17 spin-polarized electrons in a three-dimensional parabolic dot

N = 17 spin-polarized electrons have H = Σ½(pᵢ² + rᵢ²) + ΣV(rᵢⱼ) on ℝ³, in oscillator units, with V = 10/r for each of 136 pair distances r. This is Hooke's atom with ω = 1/100 in atomic units. E is the ground-state energy.

Bounds are rounded outwards (lower ones down, upper ones up). Gaps come from the printed numbers.

Filling shells gives 1 × 1.5 + 3 × 2.5 + 6 × 3.5 + 7 × 4.5 = 61.5 for V = 0, of which 60 is internal. Keeping fractions x of the internal kinetic energy and y of the trap leaves 60√(xy).

Tangent: convexity in r² gives 1/r ≥ 3/(2 × 5.65) − r²/(2 × 5.65³). Over 136 pairs that uses 17 × 10/5.65³ = 0.94255 of the trap, so E ≥ 1.5 + 60√0.05745 + 2040/5.65, at least 376.94.

Pairs: give them 0.9 of the kinetic energy and 0.99 of the trap, as 1.8p²/17 + 0.99r²/34 + 10/r each. Its levels are certified to be at least 2.8025 in odd states. So E ≥ 1.5 + 60√(0.1 × 0.01) + 136 × 2.8025 ≥ 384.53. Giving them everything, as Hall and Post do, yields 384.76, which is better.

Onsager: centre a countercharge 17 on the centre of mass, ρ = 0, filling a ball of radius 5.65. Its potential is at least 25.5(1 − ρ²/95.7675)/5.65, and its self-energy is 173.4/5.65. Spreading each electron in a ball of radius 5.65/∛17 costs at most 0.9∛17/5.65. As field energy is positive, ΣV + 0.94255 × ½Σρᵢ² ≥ 10 × (46.035 − 6.963) up to rounding, so E ≥ 1.5 + 60√0.05745 + 390.720, at least 406.60.

From above, average the C(10, 7) determinants of least quanta at internal frequency Ω. By relative quanta q, with 1/r in units of √(Ω/2π):
q | pairs | ⟨1/r⟩ | product
1 | 1061/16 | 4/3 | 88.417
3 | 435/8 | 1 | 54.375
5 | 245/16 | 5/6 | 12.760
The sum is 155.552, so the energy is 1.5 + 30(Ω + 1/Ω) + 620.563√Ω, and Ω = 0.2 gives E ≤ 435.03.

Relative to the shift 435.03 − 61.5, the gaps are 16% for the tangent, 13% for pairs and 7.6% for Onsager, so 406.60 ≤ E ≤ 435.03.

For other N:
N | free | tangent point | tangent bound | radius | Onsager | Ω | upper
8 | 23 | 4.45 | 102.40 | 4.45 | 105.10 | 0.27 | 116.09
16 | 57 | 5.55 | 339.87 | 5.55 | 365.30 | 0.21 | 391.84
18 | 66 | 5.75 | 415.50 | 5.75 | 449.66 | 0.2 | 479.84
34 | 152 | 7.05 | 1221.04 | 7.05 | 1362.56 | 0.16 | 1426.52